A Delsarte–Yudin test of the axes through an extended cyclic code of length 21 and dimension 5 over GF(3) as a ground state of 1/(r² + 2) on ℝP⁴¹

N = 243 undirected axes in ℝ⁴² act as classical particles. Two at an angle θ have the distance r = sin θ. The energy E sums 1/(r² + 2) over all 29403 pairs, and E₀ is its minimum. The candidate is the axes through the sequences of length 20 over GF(3) that obey the linear recurrence with characteristic polynomial z⁵ + z⁴ + z³ + z² + 2, each followed by its sum, with each symbol replaced by a vertex of an equilateral triangle centred at 0 and the whole vector normalized.

Bounds are rounded outwards (lower ones down, upper ones up). Unlike other decimals, differences from a bound (also as percentages) use its printed value.

Words that differ in w places have the inner product 1 − (1/14)w. The code is linear, and listing it gives each word's partners as 100 at w = 12, 120 at w = 15, 20 at w = 18, 2 at w = 21. For axes these inner products are squared.

With t = cos²θ, a pair has f(t) = 1/(3 − t). The zonal polynomials of ℝP⁴¹ are P₁ = (42t − 1)/41, P₂ = (2024t² − 264t + 3)/1763, P₃ = (7360t³ − 2208t² + 138t − 1)/5289, … Decimals are calculated from unrounded values, and then rounded.
t | partners n | f | P₁ | P₂ | P₃
1/196 | 120 | 196/587 | −11/574 | 8191/8465926 | −6.6632×10⁻⁵
1/49 | 100 | 49/146 | −1/287 | −3709/4232963 | 0.00018137
4/49 | 20 | 49/143 | 17/287 | −0.0028720 | −8.4097×10⁻⁵
1/4 | 2 | 4/11 | 19/82 | 127/3526 | 7/3526
So E/N = ½ Σ n f = 40.605103. The candidate's structure factors S_k = 1 + Σ n P_k are S₁ = 0, S₂ = 1.0431, S₃ = 1.0124, so it's a 1-design. Any configuration's S_k are sums of squares, and for h = Σ c_k P_k,
2E/N = 243c₀ − h(1) + Σ n (f − h) + Σ_(k≥1) c_k S_k.
A bound needs h ≤ f and c₁, c₂, … ≥ 0.

Interpolating f at its own 1/196, 1/196, 1/49, 1/49, 4/49, 4/49, 1/4, 1/4 gives Newton coefficients 196/587, 38416/344569, 0.037417879, 0.012558055, 0.0043031098, 0.0014744922, 0.00053617897, 0.00019497417, and h = 0.33604125 + 0.11344361 P₁ + 0.035806388 P₂ + 0.010640224 P₃ + 0.0029940758 P₄ + 0.00079935497 P₅ + 0.00019622979 P₆ + (3.4938581×10⁻⁵) P₇. It proves E₀/N ≥ 40.57903, and misses the candidate by (c₂S₂ + c₃S₃ + c₄S₄ + c₅S₅ + c₆S₆ + c₇S₇)/2 ≈ 0.0261.

With S₁ = 0 the 242 partners have the mean t = 67/3388, so Jensen's inequality suggests a tangent nearby. At t = 1/50, f = 50/149 and f′ = 2500/22201, so the tangent is h = 156650/466221 + (51250/466221) P₁. The slack f − h = (2500/22201)(t − 1/50)²/(3 − t) is nonnegative on [0, 1). Hence E₀/N ≥ (243c₀ − h(1))/2 = (243 × 156650/466221 − 9900/22201)/2, and
40.60097 ≤ E₀/N ≤ 40.60511.

These bounds differ by 0.00414, which is 7.4% of the 0.0559 saved over random positions. Of the slack, 12.1% comes from t = 1/196, under 0.1% from t = 1/49, 35.5% from t = 4/49 and 52.4% from t = 1/4.